Diamagnetism and the Landau bound combined

(a) A particle in the plane has H = Π² + V, where Π = p − A and ħ = 2m = 1. The field curl A is B = 4r² + 1, and V = 3r⁶. Enclose its lowest energy E₀ over all angular momenta.
(b) As in (a), with B = 4r² + 4.
(c) As in (a), with B = 4r² + 6.

Bounds are rounded outwards (lower ones down, upper ones up). Gaps and percentages come from the rounded numbers as printed.

(a) As [Π₁, Π₂] = iB, Π² − B is a square. By the diamagnetic inequality also Π² ≥ div W − W² for any radial field W, with div W = W′ + W/r. Mixing them in shares θ and 1 − θ gives H ≥ U = V + θB + (1 − θ)(div W − W²).

θ = 1 has U = 3r⁶ + 4r² + 1, and so E₀ ≥ 1.

θ = 0 with W = r³ + 5r/3 has
  U = 3r⁶ + (−r⁶ − 10r⁴/3 + 11r²/9 + 10/3) = 2r⁶ − 10r⁴/3 + 11r²/9 + 10/3
  U − 19/6 = 2r⁶ − 10r⁴/3 + 11r²/9 + 1/6 = 2r²(r² − 7/8)² + (1/6)(r² − 1)² + 7r²/288 ≥ 0
so E₀ ≥ 19/6 > 3.16.

θ = 1/4 with W = r³ + 2r has
  U = 3r⁶ + (1/4)(4r² + 1) + (3/4)(−r⁶ − 4r⁴ + 4) = 9r⁶/4 − 3r⁴ + r² + 13/4
  U − 13/4 = 9r⁶/4 − 3r⁴ + r² = (9/4)r²(r² − 2/3)² ≥ 0
so E₀ ≥ 13/4 = 3.25.

Upper bound. Take A azimuthal, of size r³ + r/2. Radial states see the potential 4r⁶ + r⁴ + r²/4. Take ψ = (1 + 2r²)φ with φ = e^(−5r²/2), so that ψ′/φ = −10r³ − r. Averaging over the normalized φ², ⟨rⁿ⁺²⟩/⟨rⁿ⟩ = (n + 2)/10, so ⟨r²⟩ = 1/5, ⟨r⁴⟩ = 2/25, ⟨r⁶⟩ = 6/125, ⟨r⁸⟩ = 24/625 and ⟨r¹⁰⟩ = 24/625. Then
  norm = ⟨4r⁴ + 4r² + 1⟩ = 8/25 + 4/5 + 1 = 53/25
  kinetic = ⟨100r⁶ + 20r⁴ + r²⟩ = 24/5 + 8/5 + 1/5 = 33/5
  potential = ⟨16r¹⁰ + 20r⁸ + 9r⁶ + 2r⁴ + r²/4⟩ = 384/625 + 96/125 + 54/125 + 4/25 + 1/20 = 5061/2500
and E₀ ≤ (33/5 + 5061/2500)/(53/25) = 21561/5300 < 4.07.

So 3.25 ≤ E₀ ≤ 4.07, a gap of 24% of ⟨Π²⟩ (3.43). Numerically (uncertified) E₀ ≈ 4.022. On the same scale the lower bounds 1.00, 3.16 and 3.25 miss it by 88%, 25% and 23%, and the upper by 1.4%.

(b) θ = 1 has U = 3r⁶ + 4r² + 4, and so E₀ ≥ 4.

θ = 0 with W = r³ + 5r/3 has
  U = 3r⁶ + (−r⁶ − 10r⁴/3 + 11r²/9 + 10/3) = 2r⁶ − 10r⁴/3 + 11r²/9 + 10/3
  U − 19/6 = 2r⁶ − 10r⁴/3 + 11r²/9 + 1/6 = 2r²(r² − 7/8)² + (1/6)(r² − 1)² + 7r²/288 ≥ 0
so E₀ ≥ 19/6 > 3.16.

θ = 3/4 with W = r³ + 4r has
  U = 3r⁶ + (3/4)(4r² + 4) + (1/4)(−r⁶ − 8r⁴ − 12r² + 8) = 11r⁶/4 − 2r⁴ + 5
  U − 29/6 = 11r⁶/4 − 2r⁴ + 1/6 = (r² − 1/2)²(11r²/4 + 21/32) + (3/32)(r² − 1/6)² ≥ 0
so E₀ ≥ 29/6 > 4.83.

Upper bound. Take A azimuthal, of size r³ + 2r. Radial states see the potential 4r⁶ + 4r⁴ + 4r². The state ψ = e^(−ar²/2) has ⟨rⁿ⁺²⟩/⟨rⁿ⟩ = (n + 2)/(2a), and kinetic energy a. So ⟨H⟩ = a + 24/a³ + 8/a² + 4/a, which has a minimum near a = 3.69, and a = 4 gives E₀ ≤ 4 + 3/8 + 1/2 + 1 = 47/8 < 5.88.

So 4.83 ≤ E₀ ≤ 5.88, a gap of 19% of ⟨Π²⟩ (5.43). Numerically (uncertified) E₀ ≈ 5.751. On the same scale the lower bounds 4.00, 3.16 and 4.83 miss it by 32%, 48% and 17%, and the upper by 2.4%.

(c) θ = 1 has U = 3r⁶ + 4r² + 6, and so E₀ ≥ 6.

θ = 0 with W = r³ + 3r/2 has
  U = 3r⁶ + (−r⁶ − 3r⁴ + 7r²/4 + 3) = 2r⁶ − 3r⁴ + 7r²/4 + 3
  U − 3 = 2r⁶ − 3r⁴ + 7r²/4 = 2r²(r² − 3/4)² + 5r²/8 ≥ 0
so E₀ ≥ 3.

θ = 9/10 with W = 2r³ + 6r has
  U = 3r⁶ + (9/10)(4r² + 6) + (1/10)(−4r⁶ − 24r⁴ − 28r² + 12) = 13r⁶/5 − 12r⁴/5 + 4r²/5 + 33/5
  U − 33/5 = 13r⁶/5 − 12r⁴/5 + 4r²/5 = (9/5)r²(r² − 2/3)² + 4r⁶/5 ≥ 0
so E₀ ≥ 33/5 = 6.6.

Upper bound. Take A azimuthal, of size r³ + 3r. Radial states see the potential 4r⁶ + 6r⁴ + 9r². The state ψ = e^(−ar²/2) has ⟨rⁿ⁺²⟩/⟨rⁿ⟩ = (n + 2)/(2a), and kinetic energy a. So ⟨H⟩ = a + 24/a³ + 12/a² + 9/a, which has a minimum near a = 4.30, and a = 9/2 gives E₀ ≤ 9/2 + 64/243 + 16/27 + 2 = 3575/486 < 7.36.

So 6.60 ≤ E₀ ≤ 7.36, a gap of 11% of ⟨Π²⟩ (7.09). Numerically (uncertified) E₀ ≈ 7.294. On the same scale the lower bounds 6.00, 3.00 and 6.60 miss it by 18%, 61% and 9.8%, and the upper by 0.93%.